Second-order bounds on the electric field gradient at S7 in the phenylthiyl radical

The phenylthiyl radical, C₆H₅S, is the planar ring C(S)–CH–CH–CH–CH–CH, numbered 1 to 6 in that order, with S7 on C1. The ring atoms lie on a circle in the yz plane, with z pointing from its centre to C1 and numbers increasing from +z towards +y, and outside bonds are radial. Its bonds, and their symmetric copies, are C1–C2 = 1.42, C2–C3 = 1.39, C3–C4 = 1.40, C1–S7 = 1.73 and C–H = 1.09 Å. Ĥ is the Coulomb Hamiltonian of 7 π electrons (50 more are frozen) in 7 orbitals: π₁² π₂² π₃² π₄¹ of Hartree–Fock (ROHF) in cc-pVDZ, and the 3 virtual π combinations closest to the STO-3G space. Its rounded integrals define a finite-basis problem, not the continuum one. Energies are in Eh, with totals counted from E(ROHF) = −627.650 Eh. The spin-averaged Fock levels are π₁ −0.520 (21% on C1), π₂ −0.377, π₃ −0.351, π₄ −0.177 (87% on S7), π₅ 0.224 (34% on C4), π₆ 0.230 and π₇ 0.447. Percentages are uncertified weights of orbitals on atoms and, below, of vectors in excitations i → a of the ROHF determinant (only the largest are listed).

ψ is the lowest of 404 ²B₁ states (in C₂v), and A is the electric field gradient at S7, Σq(3x² − r²)/r⁵ over all other charges q, about that nucleus (in a.u.). Operators are projected on these states. Enclose ⟨A⟩ in ψ with a width quadratic in the error of the trial states φ: configuration interaction truncated by excitation rank. A sharp floor under the second level may be used. Bounds are rounded outwards. Widths are taken from the printed bounds; other table entries, intermediate steps and diagnostics use unrounded values.

As exceptions, shares of the width and ratios quoted in the text come from the printed numbers. The bound s on the sine of φ's angle to ψ is rounded up.

The one-electron matrix of A has the rounded eigenvalues −3.987, 0.001, 0.002 (×2), 0.006 (×2), 0.015, and the nuclei and frozen electrons add 6.111. Filling the unrounded ones from either end with 4 up spins and 3 down spins gives A₋ = −1.86 ≤ A ≤ A₊ = 6.17. The second ²B₁ level (46% π₂ → π₄), rounded down, is β = 0.070. A verified Cholesky factorization of Ĥ − β plus a rank-one term proves that only ψ lies below it (this step needs the whole matrix, and is not timed below). Let E and a be the means in φ, r = (Ĥ − E)φ, σ = ‖r‖ and f = (A − a)φ. By Temple and Eckart, the sine of φ's angle to ψ is at most s = σ/√(σ² + (β − E)²).

For x ⊥ φ, subtracting [Ĥ, |x⟩⟨φ| − |φ⟩⟨x|] from A leaves ⟨A⟩ unchanged since ψ is an eigenstate (the hypervirial theorem). In φ, the mean becomes a′ = a − 2⟨r, x⟩ and the spread ρ = ‖f − Kx‖, where K is Ĥ − E projected off φ. Splitting ψ along and across φ then puts ⟨A⟩ between a′ ∓ 2sρ + s²(A∓ − a′ ∓ 2σ‖x‖), and solving Kx ≈ f removes the term linear in s.

CISDTQ has E = −0.0679 and σ = 0.01021, so s = 0.01021/√(0.01021² + 0.1379²) ≈ 0.0739. It has a = 2.1066, ‖f‖ = 1.397 and ⟨r, f⟩ = −3.46×10⁻⁵. On f, K has mean 0.37684 and root mean square 0.41201, so the best multiple is x = (0.37684/0.41201²) f = 2.22 f, with ρ = 1.397×√(1 − (0.37684/0.41201)²) ≈ 0.565. With x minimizing ρ among m vectors f, Kf, …:
m | ms | ρ | ‖x‖ | a′ | 2sρ | lower | upper
0 | – | 1.40 | 0 | 2.1066 | 0.206 | 1.87 | 2.34
1 | 0.5 | 0.565 | 3.10 | 2.1067 | 0.0835 | 2.00 | 2.22
2 | 2 | 0.304 | 4.04 | 2.1067 | 0.0450 | 2.03 | 2.18
4 | 3 | 0.130 | 4.59 | 2.1069 | 0.0192 | 2.065 | 2.149
8 | 4 | 0.0321 | 4.87 | 2.1068 | 0.00474 | 2.079 | 2.135
16 | 6 | 0.000386 | 4.91 | 2.1067 | 5.70×10⁻⁵ | 2.084 | 2.130

At m = 16 the bounds are 2.1067 − 5.70×10⁻⁵ − 0.00546×(3.967 + 0.10) and 2.1067 + 5.70×10⁻⁵ + 0.00546×(4.063 + 0.10). The two terms in ρ are then 0.25% of the width, against 88% at m = 0. The last x is 68% π₂ → π₄, 11% π₄ → π₅ and 9.3% π₁ → π₄, and its largest contributions to a′ − a are 0.00015 (π₁ π₂² π₃² → π₄ π₅ π₆² π₇), −8.3×10⁻⁵ (π₁² π₂ π₃² → π₄ π₅² π₆²) and 7.4×10⁻⁵ (π₁² π₂² π₃ → π₄ π₅ π₆ π₇²).

Diagonalization gives 2.107, from which these errors are counted. Each row uses the first m within 15% of its best width, and the last column divides its width by 0.0233, the distance from ROHF's 2.0834 to the uncertified true 2.1067 (A₋ or A₊ marks a bound no better than that):
φ | dimension | σ | s | error of a | of the last a′ | width at m = 0 | m used | lower | upper | relative width
ROHF | 1 | 0.224 | 0.955 | −0.023 | −0.032 | 8.0 | 0 | A₋ | A₊ | 340
CIS | 15 | 0.222 | 0.949 | −0.037 | 0.030 | 8.0 | 0 | A₋ | A₊ | 340
CISD | 89 | 0.0753 | 0.492 | −0.0043 | −7.2×10⁻⁵ | 4.8 | 4 | 0.8 | 3.5 | 120
CISDT | 239 | 0.0634 | 0.425 | −0.0044 | 0.00010 | 4.0 | 4 | 1.1 | 3.1 | 86
CISDTQ | 361 | 0.0102 | 0.0739 | −0.00016 | 8.2×10⁻⁶ | 0.47 | 16 | 2.084 | 2.130 | 2.0
CISDTQ5 | 399 | 0.00772 | 0.0559 | −7.3×10⁻⁵ | −5.0×10⁻⁷ | 0.35 | 16 | 2.094 | 2.120 | 1.1

For ROHF and CIS the commutator gains less than 15%. From CIS to CISDTQ5, s falls 17-fold, the plain width 23-fold and the corrected one 310-fold. The ROHF value, 2.0834, is first excluded by CISDTQ, and CISDTQ5 proves that correlation in this space raises ⟨A⟩ by 0.010 to 0.037 a.u. ⟨A⟩ is positive, as CISD is the first to prove. Of the uncertified shift, 0.0233, changes of occupation (chiefly π₁ −0.035, π₂ −0.077, π₃ −0.078, π₅ +0.083 and π₆ +0.078) supply 0.0114. The other 0.0119 is off-diagonal, A_pq times the density matrix, with its largest terms from π₄–π₅ (2×0.813×0.0569 ≈ 0.093) and π₂–π₄ (2×0.920×(−0.0422) ≈ −0.078).